Solvable potentials from below for a cosh-type well on the line

(a) A particle on the line has H = −d²/dx² + V with V = 2 cosh⁴x + cosh²x − 4 sech⁴x (ħ²/2m = 1). E₀ < E₁ < … are its levels among even states. Bound the first levels from below, each by its own solvable potential, and enclose the spacing E₁ − E₀.
(b) As in (a), with V = 2 cosh⁴x + cosh²x − 12 sech⁴x.

Bounds are rounded outwards (lower ones down, upper ones up). Percentages and bounds on E₁ − E₀ come from the rounded numbers as printed.

(a) Put y = sech²x ∈ (0, 1], so that y′ = −2y tanh x, tanh²x = 1 − y and V = 2/y² + 1/y − 4y².

By the min–max principle, V ≥ V₀ + C everywhere puts each level at least C above the matching level of V₀. The best V₀ can differ for each n.

Level n = 0. The Pöschl–Teller potential V₀ = −130y/9 has levels eₙ = −(10/3 − 2n)² for n < 5/3, and a continuum from 0. Since
  y²(V − V₀ − 213/16) = 2 + y − 213y²/16 + 130y³/9 − 4y⁴ = (y − 5/6)²[y(70/9 − 4y) + 20/27] + (27/16)(y − 76/81)² ≥ 0
min–max gives E₀ ≥ −100/9 + 213/16 = 317/144.

Level n = 1. The Pöschl–Teller potential V₀ = −143y/4 has levels eₙ = −(11/2 − 2n)² for n < 11/4, and a continuum from 0. Since
  y²(V − V₀ − 53/2) = 2 + y − 53y²/2 + 143y³/4 − 4y⁴ = (y − 1/2)²[y(127/4 − 4y) + 479/96] + (121/96)(y − 17/22)² ≥ 0
min–max gives E₁ ≥ −49/4 + 53/2 = 57/4.

Level n = 2. The Pöschl–Teller potential V₀ = −72y has levels eₙ = −(8 − 2n)² for n < 4, and a continuum from 0. Since
  y²(V − V₀ − 345/8) = 2 + y − 345y²/8 + 72y³ − 4y⁴ = (y − 2/5)²[y(344/5 − 4y) + 2187/175] + (81/1400)(y − 4/45)² ≥ 0
min–max gives E₂ ≥ −16 + 345/8 = 217/8.

Upper bounds. The eigenvalues of H on any two-dimensional subspace, its Ritz values, lie above E₀ and E₁ in turn. Take φ = sech⁵x and the orthogonal χ = (y − 10/11)φ. Matrix elements are taken as (g, Hh) = ∫(g′h′ + Vgh). Averaging over the normalized φ², ⟨yⁿ⁺¹⟩/⟨yⁿ⟩ = 2(n + 5)/(2n + 11), so ⟨1/y²⟩ = 21/16, ⟨1/y⟩ = 9/8, ⟨y⟩ = 10/11, ⟨y²⟩ = 120/143, ⟨y³⟩ = 112/143 and ⟨y⁴⟩ = 1792/2431. Then
  (φ, Hφ) = ⟨2/y² + 1/y + 25 − 25y − 4y²⟩ = 21/8 + 9/8 + 25 − 250/11 − 480/143 = 1525/572
  (φ, Hχ) = ⟨−20/(11y²) + 12/(11y) − 239/11 + 635y/11 − 345y²/11 − 4y³⟩ = −105/44 + 27/22 − 239/11 + 6350/121 − 41400/1573 − 448/143 = 887/6292
  (χ, Hχ) = ⟨200/(121y²) − 340/(121y) + 2522/121 − 10079y/121 + 13229y²/121 − 459y³/11 − 4y⁴⟩ = 525/242 − 765/242 + 2522/121 − 100790/1331 + 1587480/17303 − 51408/1573 − 7168/2431 = 71208/294151
  ‖χ‖² = ⟨100/121 − 20y/11 + y²⟩ = 100/121 − 200/121 + 120/143 = 20/1573
The Ritz values solve (E − 1525/572)(E − 17802/935) = 786769/503360, so E₀ ≤ 95939/8840 − √((796079/97240)² + 786769/503360) < 2.58 and E₁ ≤ 95939/8840 + √((796079/97240)² + 786769/503360) < 19.14.

So 2.20 ≤ E₀ ≤ 2.58 and 14.25 ≤ E₁ ≤ 19.14, which gives 11.67 ≤ E₁ − E₀ ≤ 16.94. Numerically (not certified) the levels are 2.548, 18.015 and 37.793, so the lower bounds 2.20, 14.25 and 27.12 miss by 2.2%, 24% and 69% of the first spacing.

(b) Put y = sech²x ∈ (0, 1], so that y′ = −2y tanh x, tanh²x = 1 − y and V = 2/y² + 1/y − 12y².

Level n = 0. The Pöschl–Teller potential V₀ = −11349y/400 has levels eₙ = −(97/20 − 2n)² for n < 97/40, and a continuum from 0. Since
  y²(V − V₀ − 7749/400) = 2 + y − 7749y²/400 + 11349y³/400 − 12y⁴ = (1 − y)[(y − 4/5)²(1131/400 + 12y) + (119/625 − 39y/250)] ≥ 0
min–max gives E₀ ≥ −9409/400 + 7749/400 = −83/20.

Level n = 1. The Pöschl–Teller potential V₀ = −42y has levels eₙ = −(6 − 2n)² for n < 3, and a continuum from 0. Since
  y²(V − V₀ − 83/3) = 2 + y − 83y²/3 + 42y³ − 12y⁴ = (y − 1/2)²[y(30 − 12y) + 5/4] + (49/12)(y − 9/14)² ≥ 0
min–max gives E₁ ≥ −16 + 83/3 = 35/3.

Level n = 2. The Pöschl–Teller potential V₀ = −56y has levels eₙ = −(7 − 2n)² for n < 7/2, and a continuum from 0. Since
  y²(V − V₀ − 69/2) = 2 + y − 69y²/2 + 56y³ − 12y⁴ = y(y − 1/2)²(44 − 12y) + (25/2)(y − 2/5)² ≥ 0
min–max gives E₂ ≥ −9 + 69/2 = 51/2.

Upper bounds. Take φ = sech⁵x and the orthogonal χ = (y − 10/11)φ. Averaging over the normalized φ², ⟨yⁿ⁺¹⟩/⟨yⁿ⟩ = 2(n + 5)/(2n + 11), so ⟨1/y²⟩ = 21/16, ⟨1/y⟩ = 9/8, ⟨y⟩ = 10/11, ⟨y²⟩ = 120/143, ⟨y³⟩ = 112/143 and ⟨y⁴⟩ = 1792/2431. Then
  (φ, Hφ) = ⟨2/y² + 1/y + 25 − 25y − 12y²⟩ = 21/8 + 9/8 + 25 − 250/11 − 1440/143 = −2315/572
  (φ, Hχ) = ⟨−20/(11y²) + 12/(11y) − 239/11 + 635y/11 − 265y²/11 − 12y³⟩ = −105/44 + 27/22 − 239/11 + 6350/121 − 31800/1573 − 1344/143 = −137/6292
  (χ, Hχ) = ⟨200/(121y²) − 340/(121y) + 2522/121 − 10079y/121 + 12429y²/121 − 299y³/11 − 12y⁴⟩ = 525/242 − 765/242 + 2522/121 − 100790/1331 + 1491480/17303 − 2576/121 − 21504/2431 = 55592/294151
  ‖χ‖² = ⟨100/121 − 20y/11 + y²⟩ = 100/121 − 200/121 + 120/143 = 20/1573
The Ritz values solve (E + 2315/572)(E − 13898/935) = 18769/503360, so E₀ ≤ 47811/8840 − √((919471/97240)² + 18769/503360) < −4.04 and E₁ ≤ 47811/8840 + √((919471/97240)² + 18769/503360) < 14.87.

So −4.15 ≤ E₀ ≤ −4.04 and 11.66 ≤ E₁ ≤ 14.87, which gives 15.70 ≤ E₁ − E₀ ≤ 19.02. Numerically (not certified) the levels are −4.064, 14.289 and 34.647, so the lower bounds −4.15, 11.66 and 25.50 miss by 0.47%, 14% and 50% of the first spacing.